Ground state of a quantum graph with two independent loops and four Dirichlet ends

The wires are BC, CD, DF, DG, EF, BO, CO of length 1; AB, CE, EH, FG, EO, GO of length 3. On each, the Hamiltonian is −d²/dx². At an end marked O, ψ = 0. At the vertices A to H, ψ is continuous and its outgoing slopes add up to zero. Bound the lowest level λ₁.

Bounds are rounded outwards (lower ones down, upper ones up), and the tabulated energies are rounded up. Gaps come from the printed bounds.

The total length is 25, and cutting AB or EH would isolate a part from O, so rearrangement onto an interval with one free end gives λ₁ ≥ π²/2500 ≥ 0.00394.

The torsion function w solves −w″ = 1. Its vertex values, named after the vertices, obey Σ(own − neighbour's)/ℓ = Σℓ/2, summed over a vertex's wires, of lengths ℓ:

2A − 2B = 9
−2A + 14B − 6C = 15
−3B + 10C − 3D − E = 9
−2C + 6D − 2F − 2G = 3
−C + 6E − 3F − H = 15
−6D − 6E + 14F − 2G = 15
−6D − 2F + 10G = 21
−2E + 2H = 9

So (A, B, C, D, E, F, G, H) = (2446, 1357, 1746, 2673, 3192, 3165, 2745, 4281)/242.

wire | ℓ | w, with x from the first end | maximum | ∫w | ∫w²
AB | 3 | 1223/121 − x²/2 | 10.11 at A | 25.82 | 227.66
BC | 1 | 1357/242 + 255x/121 − x²/2 | 7.215 at C | 6.49 | 42.40
CD | 1 | 873/121 + 524x/121 − x²/2 | 243/22 at D | 9.21 | 86.11
CE | 3 | 873/121 + 845x/242 − x²/2 | 13.19 at E | 32.86 | 369.13
DF | 1 | 243/22 + 613x/242 − x²/2 | 13.08 at F | 12.15 | 147.85
DG | 1 | 243/22 + 193x/242 − x²/2 | 11.36 at x = 193/242 | 11.28 | 127.19
EF | 1 | 1596/121 + 47x/121 − x²/2 | 13.27 at x = 47/121 | 13.22 | 174.71
EH | 3 | 1596/121 + 3x − x²/2 | 17.69 at H | 48.57 | 791.76
FG | 3 | 3165/242 + 223x/242 − x²/2 | 13.50 at x = 223/242 | 38.88 | 505.03
BO | 1 | 1357/242 − 618x/121 − x²/2 | 5.607 at B | 2.89 | 10.96
CO | 1 | 873/121 − 1625x/242 − x²/2 | 7.215 at C | 3.69 | 17.96
EO | 3 | 1596/121 − 701x/242 − x²/2 | 13.19 at E | 22.04 | 205.68
GO | 3 | 2745/242 − 276x/121 − x²/2 | 11.34 at G | 19.26 | 156.21

For a positive function, the least value of −w″/w is a lower bound (Barta), so λ₁ ≥ 1/max w ≥ 0.05652. As a trial state, w gives λ₁ ≤ ∫w/∫w² ≈ 246.36/2862.7, at most 0.08606.

Grounding one more vertex (ψ = 0 there) gives a lowest level of at most λ₂. The new torsion function peaks at 17.25 for A, 16.30 for B, 429/32 for C, 11.67 for D, 281/34 for E, 426/47 for F, 13.17 for G and 10.70 for H. With E grounded it has A = 281/34, B = 64/17, C = 60/17, D = 5, F = 69/17, G = 201/34, H = 9/2 and peaks at A, so Barta gives λ₂ ≥ 0.120.

The energy of w is 246.36/2862.7 ≈ 0.08606, and its variance is 25/2862.7 − 0.08606² ≈ 0.001327. Temple's bound is 0.08606 − 0.001327/(0.12 − 0.08606), so λ₁ ≥ 0.04696, no better than Barta's 0.05652. Each further step solves −v″ = w and replaces w by v. The table gives its energy and variance, and Temple's bound both with λ₂ ≥ 0.12 and with λ₂ ≥ 0.185, which an exact count of levels proves.

step | upper | variance | lower, with 0.12 | with 0.185 | smaller gap/upper | time so far
1 | 0.08606 | 0.001327 | 0.04696 | 0.07264 | 16% | <1 ms
2 | 0.08347 | 5.3×10⁻⁵ | 0.08201 | 0.08294 | 0.63% | 3 ms
3 | 0.0830994 | 9.04×10⁻⁶ | 0.082854 | 0.083010 | 0.11% | 4 ms
4 | 0.08303173 | 1.71×10⁻⁶ | 0.082985 | 0.083014 | 0.021% | 6 ms